Closed-walk bounds for the Γ-matrix Kitaev model on a bond-depleted square lattice, K = (2, 1, 3)

Spins 3/2, each with five anticommuting Hermitian matrices Γ that square to 1, sit on an infinite square lattice with 3/8 of its bonds removed. Its 2D cell has four sites (A, B1, B2, C), and A(1,0) is A shifted by (1,0) cells. Each cell's five bonds form three symmetry classes:
class 1, K₁ = 2: A–A(1,0) (making chains)
class 2, K₂ = 1: A–B1, A–B2 (making three-site paths)
class 3, K₃ = 3: B1–C, B2–C(0,−1) (making three-site paths)
A site uses a different Γ for each of its bonds in H = Σ K ΓᵢΓⱼ. Bound the ground-state energy per site, e, without assuming a flux sector.

Bounds are rounded outwards (lower ones down, upper ones up). Gaps come from the printed bounds.

Kitaev's mapping turns H into free Majorana fermions with conserved bond signs uᵢⱼ = −uⱼᵢ = ±1. For the best signs, e = −⟨|ε|⟩/2, averaged over the eigenvalues ε of Mᵢⱼ = iKuᵢⱼ. Row sums show |ε| ≤ 6. The moments μₙ = ⟨εⁿ⟩ count closed walks, and odd loops cancel against their reverses. Let w₁, w₂, w₃ be the mean product of iu around these loops, from −1 (π flux) to 1:
w₁: A–B1–C–B2(0,1)–A(0,1)–A(1,1)–B2(1,1)–C(1,0)–B1(1,0)–A(1,0), one decagon a cell
w₂: A–B1–C–B2(0,1)–A(0,1)–A(1,1)–A(2,1)–B2(2,1)–C(2,0)–B1(2,0)–A(2,0)–A(1,0), one dodecagon a cell
w₃: A–B1–C–B2(0,1)–A(0,1)–A(1,1)–A(2,1)–A(3,1)–B2(3,1)–C(3,0)–B1(3,0)–A(3,0)–A(2,0)–A(1,0), one 14-site loop a cell
With ΣK² = 10 at A, 10 at B1 and 18 at C,
  μ₂ = 12
  μ₄ = 222
  μ₆ = 4356
  μ₈ = 88230
  μ₁₀ = 1829292 + 1620w₁
  μ₁₂ = 38675196 + 132192w₁ + 7776w₂
  μ₁₄ = 832015560 + 6776784w₁ + 725760w₂ + 36288w₃

Cauchy–Schwarz gives e ≥ −√μ₂/2 ≥ −1.7321. An even polynomial that touches t = |ε| from above at 3/2 and 9/2 uses more:
  124659 + 76140t² − 3312t⁴ + 64t⁶ − 186624t = (2t − 3)²(2t − 9)²(171 + 48t + 4t²) ≥ 0.
Averaging gives 186624⟨|ε|⟩ ≤ 581859 for any flux. So e ≥ −64651/41472 > −1.5590.

For a trial sector, take u = 1 along each bond as listed. Then w₁ = 1, w₂ = 1 and w₃ = 1, and this sector has μ₄ = 222 and μ₆ = 4356. Hölder's inequality gives e ≤ −√(μ₂³/μ₄)/2 ≤ −1.3949, and polynomials under |ε| of degree 8, 12, 16, 20 and 60 give −1.4427, −1.4598, −1.4696, −1.4748 and −1.4896. An uncertified band sum is −1.4925.

Any even polynomial above |ε| on [0, 6] bounds e from below once every loop is given its worst flux. A linear program picks one of each degree, and Sturm's theorem checks it. The last two columns describe the uncertified optimum, and like the gap they use the loop relations.
degree | loop types | e ≥ | with loop relations | relative gap to −1.4896 | touches at t | w₁, w₂, w₃
2 | 0 | −1.7321 | −1.7321 | 16% | 3.5 | –
4 | 0 | −1.6605 | −1.6605 | 11% | 3.0, 6.0 | –
6 | 0 | −1.5581 | −1.5581 | 4.6% | 1.4, 4.4 | –
8 | 0 | −1.5450 | −1.5450 | 3.7% | 1.2, 4.4, 6.0 | –
10 | 1 | −1.5260 | −1.5260 | 2.4% | 0.9, 3.8, 4.7 | 1
12 | 2 | −1.5217 | −1.5209 | 2.1% | 0.8, 3.6, 4.6, 6.0 | 1, 1
14 | 3 | −1.5131 | −1.5111 | 1.4% | 0.6, 2.8, 4.3, 5.0 | 1, 1, 1
16 | 4 | −1.5118 | −1.5095 | 1.3% | 0.6, 2.7, 4.3, 4.9, 6.0 | 1, 1, 1
18 | 6 | −1.5084 | −1.5057 | 1.1% | 0.5, 2.3, 3.6, 4.4, 5.0 | 1, 1, 1
20 | 10 | −1.5076 | −1.5045 | 1.0% | 0.5, 2.2, 3.5, 4.4, 5.0, 6.0 | 1, 1, 1
Two loops of type 1 merge into one of type 2, whose sign is their product. That relation requires 2w₁ − w₂ ≤ 1. Without the relations, the optimum at degree 12 has w₁ = 1 and w₂ = −1, which makes the left side 3.

The best lower bound is the table's entry for degree 20 with loop relations, from a separate polynomial that isn't printed. So −1.5045 ≤ e ≤ −1.4896. The 0.0149 between the bounds is too wide for this energy argument to fix the sign of w₁, w₂ or w₃.